Three charges: a lower bound from the local energy, built term by term

Particles 1, 2 and 3 move with masses 1, 1 and 0.5 and charges −1, −1 and 2, and their centre of mass is at rest. The distances of 1 and 2 from 3 are a and b, and from each other u. Throughout, ∇² stands for Σ∇ᵢ²/mᵢ and ∇f·∇g for Σ∇ᵢf·∇ᵢg/mᵢ, summed over the moving particles. E is the ground-state energy. In units with ħ = 1, in which the Coulomb energy of unit charges at unit distance is 1,
  H = −∇²/2 + V, with V = −2/a − 2/b + 1/u.
A large variational calculation gives E ≈ −1.00754 (computed), and the continuum starts at −2/3. The task is to prove a lower bound without a basis set.

The configurations are |a − b| ≤ u ≤ a + b. The cosines of the triangle's angles at 1, 2 and 3 are c₁ = (a² + u² − b²)/(2au), c₂ = (b² + u² − a²)/(2bu) and c = (a² + b² − u²)/(2ab). The lowest state is unique and has no nodes, so it is a function of a, b and u that is symmetric in a and b. With Δ = ∇²,
  |∇a|² = 3, |∇b|² = 3, |∇u|² = 2, ∇a·∇b = 2c, ∇a·∇u = c₁, ∇b·∇u = c₂, Δa = 6/a, Δb = 6/b, Δu = 4/u.

The local energy of φ = exp(−S) is
  W = Hφ/φ = V + ΔS/2 − |∇S|²/2.
For any state ψ of this form, integration by parts gives ⟨ψ|H − W|ψ⟩ = ∫|∇ψ − ψ∇φ/φ|²/2 ≥ 0, so E ≥ inf W (Barta's inequality). Here S must be finite inside the region. It may have cusps, but no kink across a surface, which would add a delta function to W. W is concave in the coefficients of S, so optimizing them is a convex problem with one constraint for each configuration, and only a few constraints are active. Adding a multiple of f to S changes W at the rate Δf/2 − ∇S·∇f. It can raise the best bound by at most its coefficient times the sum of these rates, weighted by the active constraints' Lagrange multipliers. Limits are for ε → 0⁺. Where W diverges, the constraint is that its leading coefficient is not negative, and the rates are those of that coefficient. The rates use the printed coefficients. Multipliers and optimized values are only computed. The multipliers add up to 1, apart from those where W diverges, and negligible ones are left out. “Proved” means that W ≥ the bound, with its denominators cleared, was verified rigorously for all configurations by Bernstein subdivision. Proved bounds are rounded down, and the gaps and their percentages come from the bounds and E as printed.

Start with S = α(a + b) + βu, for which
  W = (3α − 2)/a + (3α − 2)/b + (2β + 1)/u − 3α² − β² − 2α²c − αβc₁ − αβc₂.
With β = 0 and α = 0.67, E ≥ −2.25 is proved, which leaves a gap of 1.2 to the computed E.
At the optimum, the active constraints are:
  (1) a = 1/ε + 2, b = 2, u = 1/ε (particle 1 far away, in line on the same side of 3): W → −5α² − β² + 3α/2 − 1, multiplier 1
  (2) a = 2 + ε, b = ε, u = 2 (particle 2 at 3, in line on the same side of 3): εW → 3α − 2, multiplier 1.7
Constraint (1) lies on a = 1/ε + b, u = 1/ε, where
  W → (3α − 2)/b − 3(5α/3 + β/3)²/2 − 5(α − β)²/6.

Each new term comes from a scan of simple ones, with constants sized from the variational wave function. Every candidate in turn is added, with all the coefficients roughly optimized, and one is picked by how much of the gap it closes, with a penalty for a long Δf. The other candidates shown are sampled afterwards, favouring those that gain, but leaving out any that beat it or nearly tie. Pairs of the candidates shown are tried too, though some may be skipped. A pair is kept only if it looks clearly better than those tried that include the term picked and have no tiny coefficient. The search also tries dropping a term that it added earlier, or changing any constant in it. These tries are reported only when they are adopted.

Round 1. About 130 candidates are tried for a term γf, including these:
  f = b²/(a + u) + a²/(b + u), Δf = 18/(a + u) − 6b²/(a(a + u)²) − 4b²/(u(a + u)²) − 4b(2c + c₂)/(a + u)² + 2b²(5 + 2c₁)/(a + u)³ + 18/(b + u) − 6a²/(b(b + u)²) − 4a²/(u(b + u)²) − 4a(2c + c₁)/(b + u)² + 2a²(5 + 2c₂)/(b + u)³.
  f = ln(3 + a) + ln(3 + b), Δf = 6/(a(3 + a)) − 3/(3 + a)² + 6/(b(3 + b)) − 3/(3 + b)².
  f = ln(1 + a) + ln(1 + b), Δf = 6/(a(1 + a)) − 3/(1 + a)² + 6/(b(1 + b)) − 3/(1 + b)².
  f = u²/(a + b), Δf = 12/(a + b) − 6u²/(a(a + b)²) − 6u²/(b(a + b)²) − 4u(c₁ + c₂)/(a + b)² + 4u²(3 + 2c)/(a + b)³.
  f = au/(10 + a + b + u) + bu/(10 + a + b + u).
  f = ab/(3 + a + b + u), Δf = 6a/(b(3 + a + b + u)) + 6b/(a(3 + a + b + u)) + 4c/(3 + a + b + u) − 2a(6 + 2c + c₂)/(3 + a + b + u)² − 4ab/(u(3 + a + b + u)²) − 2b(6 + 2c + c₁)/(3 + a + b + u)² + 4ab(4 + 2c + c₁ + c₂)/(3 + a + b + u)³.
The rates are left out, because not all their weighted sums are reliable.
With all the coefficients optimized again:
  f | best γ | bound
  b²/(a + u) + a²/(b + u) | −0.089 | −1.74
  ln(3 + a) + ln(3 + b) | 2.6 | −1.41
  ln(1 + a) + ln(1 + b) | 0.93 | −1.51
  u²/(a + b) | no gain (meaning under about 1% of what is left to gain)
  au/(10 + a + b + u) + bu/(10 + a + b + u) | no gain
  ab/(3 + a + b + u) | no gain
Keep ln(3 + a) + ln(3 + b), so that S = α(a + b) + βu + γ(ln(3 + a) + ln(3 + b)).
With γ = 2.6, β = 0.3 and α = −0.03, E ≥ −1.42 is proved, which leaves a gap of 0.41.
At the optimum, the active constraint is:
  (1) a = 3.14, b = 0.8, u = 2.67 (48° apart as seen from 3): multiplier 1

Round 2. About 130 candidates are tried for a term δf, including these:
  f = ab/(10 + a + b + u), Δf = 6a/(b(10 + a + b + u)) + 6b/(a(10 + a + b + u)) + 4c/(10 + a + b + u) − 2a(6 + 2c + c₂)/(10 + a + b + u)² − 4ab/(u(10 + a + b + u)²) − 2b(6 + 2c + c₁)/(10 + a + b + u)² + 4ab(4 + 2c + c₁ + c₂)/(10 + a + b + u)³.
  f = (b − u)/(3 + a) + (a − u)/(3 + b), Δf = 6/(b(3 + a)) − 4/(u(3 + a)) − 6(b − u)/(a(3 + a)²) + 2(c₁ − 2c)/(3 + a)² + 6(b − u)/(3 + a)³ + 6/(a(3 + b)) − 4/(u(3 + b)) − 6(a − u)/(b(3 + b)²) + 2(c₂ − 2c)/(3 + b)² + 6(a − u)/(3 + b)³.
  f = b²/(2 + a + u) + a²/(2 + b + u).
  f = ab/(5 + a + b), Δf = 6a/(b(5 + a + b)) + 6b/(a(5 + a + b)) + 4c/(5 + a + b) − 4a(3 + c)/(5 + a + b)² − 4b(3 + c)/(5 + a + b)² + 4ab(3 + 2c)/(5 + a + b)³.
  f = ab/(a + b), Δf = 2(3a⁴ + 2a³b + 2ab³ − 2abu² + 3b⁴)/(ab(a + b)³).
  f = ab/(2 + a + b), Δf = 6a/(b(2 + a + b)) + 6b/(a(2 + a + b)) + 4c/(2 + a + b) − 4a(3 + c)/(2 + a + b)² − 4b(3 + c)/(2 + a + b)² + 4ab(3 + 2c)/(2 + a + b)³.
With all the coefficients optimized again:
  f | rate at (1) | best δ | bound
  ab/(10 + a + b + u) | 0.23 | 0.93 | −1.25
  (b − u)/(3 + a) + (a − u)/(3 + b) | −0.42 | −0.64 | −1.20
  b²/(2 + a + u) + a²/(2 + b + u) | −1.1 | −0.21 | −1.22
  ab/(5 + a + b) | 0.34 | 0.50 | −1.28
  ab/(a + b) | 0.43 | 0.31 | −1.29
  ab/(2 + a + b) | 0.40 | 0.34 | −1.30
Keep (b − u)/(3 + a) + (a − u)/(3 + b), so that S = α(a + b) + βu + γ(ln(3 + a) + ln(3 + b)) + δ((b − u)/(3 + a) + (a − u)/(3 + b)).
With δ = −0.6, γ = 1.7, β = −0.03 and α = 0.3, E ≥ −1.208 is proved, which leaves a gap of 0.20.
At the optimum, the active constraints are:
  (1) a = 2.01, b = 1.09, u = 2.22 (86° apart as seen from 3): multiplier 0.65
  (2) a = 5.3, b = 1.4, u = 3.9 (in line on the same side of 3): multiplier 0.35
  (3) a = ε + ε², b = ε², u = ε (both at 3, in line on the same side of 3): ε²W → 3α + γ + δ − 2, multiplier 0.14

Round 3. About 120 candidates are tried for a term ηf, including these:
  f = (b − u)²/(10 + a) + (a − u)²/(10 + b).
  f = ln(50 + u²), Δf = 12/(50 + u²) − 8u²/(50 + u²)².
  f = b²/(a + u) + a²/(b + u).
  f = u²/(20 + a + b)², Δf = 12/(20 + a + b)² − 12u²/(a(20 + a + b)³) − 12u²/(b(20 + a + b)³) − 8u(c₁ + c₂)/(20 + a + b)³ + 12u²(3 + 2c)/(20 + a + b)⁴.
With all the coefficients optimized again:
  f | rates at (1), (2), (3) | weighted sum | best η | bound
  (b − u)²/(10 + a) + (a − u)²/(10 + b) | 0.43, 0.41, 0 | 0.42 | 0.053 | −1.188
  ln(50 + u²) | 0.011, 0.072, 0 | 0.032 | 2.8 | −1.134
  b²/(a + u) + a²/(b + u) | 1.9, −3.8, −3 | −0.52 | −0.032 | −1.195
  u²/(20 + a + b)² | 0.00072, 0.012, 0 | 0.0047 | 6.4 | −1.176
Keep ln(50 + u²), so that S = α(a + b) + βu + γ(ln(3 + a) + ln(3 + b)) + δ((b − u)/(3 + a) + (a − u)/(3 + b)) + η ln(50 + u²).
With η = 2.8, δ = −0.63, γ = 1.8, β = −0.33 and α = 0.277, E ≥ −1.135 is proved, which leaves a gap of 0.13.
At the optimum, the active constraints are:
  (1) a = 2.81, b = 1, u = 2.72 (75° apart as seen from 3): multiplier 0.75
  (2) a = 1/ε + 2, b = 2, u = 1/ε (particle 1 far away, in line on the same side of 3): multiplier 0.18
  (3) a = 5.2, b = 0.8, u = 6 (in line on opposite sides of 3): multiplier 0.07
  (4) a = ε + ε², b = ε², u = ε (both at 3, in line on the same side of 3): ε²W → 3α + γ + δ − 2, multiplier 0.031

Round 4. About 120 candidates are tried for a term ζf, including these:
  f = au/(2 + a + u)² + bu/(2 + b + u)².
  f = ln(5 + (a − b)²), Δf = 12(a − b)/(a(5 + (a − b)²)) − 12(a − b)/(b(5 + (a − b)²)) + 4(3 − 2c)/(5 + (a − b)²) + 8(2c − 3)(a − b)²/(5 + (a − b)²)².
  f = ln(10 + (a − b)²), Δf = 12(a − b)/(a(10 + (a − b)²)) − 12(a − b)/(b(10 + (a − b)²)) + 4(3 − 2c)/(10 + (a − b)²) + 8(2c − 3)(a − b)²/(10 + (a − b)²)².
  f = u²/(20 + a + b), Δf = 12/(20 + a + b) − 6u²/(a(20 + a + b)²) − 6u²/(b(20 + a + b)²) − 4u(c₁ + c₂)/(20 + a + b)² + 4u²(3 + 2c)/(20 + a + b)³.
With all the coefficients optimized again:
  f | rates at (1), (2), (3), (4) | weighted sum | best ζ | bound
  au/(2 + a + u)² + bu/(2 + b + u)² | −0.054, 0, 0.084, 0 | −0.035 | −1.4 | −1.110
  ln(5 + (a − b)²) | −0.55, 0, −0.74, 0 | −0.46 | −0.017 | −1.128
  ln(10 + (a − b)²) | −0.23, 0, −0.52, 0 | −0.21 | −0.053 | −1.127
  u²/(20 + a + b) | 0.053, 4.6, −0.65, 0 | 0.82 | 0.032 | −1.115
Keep au/(2 + a + u)² + bu/(2 + b + u)², so that S = α(a + b) + βu + γ(ln(3 + a) + ln(3 + b)) + δ((b − u)/(3 + a) + (a − u)/(3 + b)) + η ln(50 + u²) + ζ(au/(2 + a + u)² + bu/(2 + b + u)²).
With ζ = −1, η = 2.1, δ = −0.7, γ = 2.2, β = −0.31 and α = 0.243, E ≥ −1.113 is proved, which leaves a gap of 0.11.
At the optimum, the active constraints are:
  (1) a = 4.25, b = 1.34, u = 2.91 (in line on the same side of 3): multiplier 0.59
  (2) a = 4.675, b = 0.715, u = 5.39 (in line on opposite sides of 3): multiplier 0.4
  (3) a = 1/ε + 2, b = 2, u = 1/ε (particle 1 far away, in line on the same side of 3): multiplier 0.01

Round 5. About 80 candidates are tried for a term κf, including these:
  f = ab/(20 + a + b)², Δf = 6a/(b(20 + a + b)²) + 6b/(a(20 + a + b)²) + 4c/(20 + a + b)² − 8a(3 + c)/(20 + a + b)³ − 8b(3 + c)/(20 + a + b)³ + 12ab(3 + 2c)/(20 + a + b)⁴.
  f = ln(10 + (a − b)²).
  f = u²/(a + b).
  f = ln(3 + a − b + u) + ln(3 − a + b + u).
With all the coefficients optimized again:
  f | rates at (1), (2), (3) | weighted sum | best κ | bound
  ab/(20 + a + b)² | −0.0043, 0.014, 0 | 0.0031 | 14 | −1.085
  ln(10 + (a − b)²) | −0.47, −0.62, 0 | −0.53 | −0.077 | −1.079
  u²/(a + b) | 2.2, −5.5, 4.7 | −0.86 | −0.014 | −1.101
  ln(3 + a − b + u) + ln(3 − a + b + u) | 0.60, −0.42, 0.5 | 0.19 | 0.21 | −1.096
Keep ln(10 + (a − b)²), so that S = α(a + b) + βu + γ(ln(3 + a) + ln(3 + b)) + δ((b − u)/(3 + a) + (a − u)/(3 + b)) + η ln(50 + u²) + ζ(au/(2 + a + u)² + bu/(2 + b + u)²) + κ ln(10 + (a − b)²).
With κ = −0.08, ζ = −1.7, η = 2.5, δ = −0.53, γ = 2.3, β = −0.267 and α = 0.209, E ≥ −1.082 is proved, which leaves a gap of 0.074.

In all, S = 0.209(a + b) − 0.267u + 2.3(ln(3 + a) + ln(3 + b)) − 0.53((b − u)/(3 + a) + (a − u)/(3 + b)) + 2.5 ln(50 + u²) − 1.7(au/(2 + a + u)² + bu/(2 + b + u)²) − 0.08 ln(10 + (a − b)²)
gives E ≥ −1.082. The gap is 6.0% of the first one, and 22% of the binding energy. Optimized, all the terms give −1.079, and leaving out one that was added earlier would give:
  without ln(3 + a) + ln(3 + b): −2.22
  without (b − u)/(3 + a) + (a − u)/(3 + b): −1.180
  without ln(50 + u²): −1.139
  without au/(2 + a + u)² + bu/(2 + b + u)²: −1.127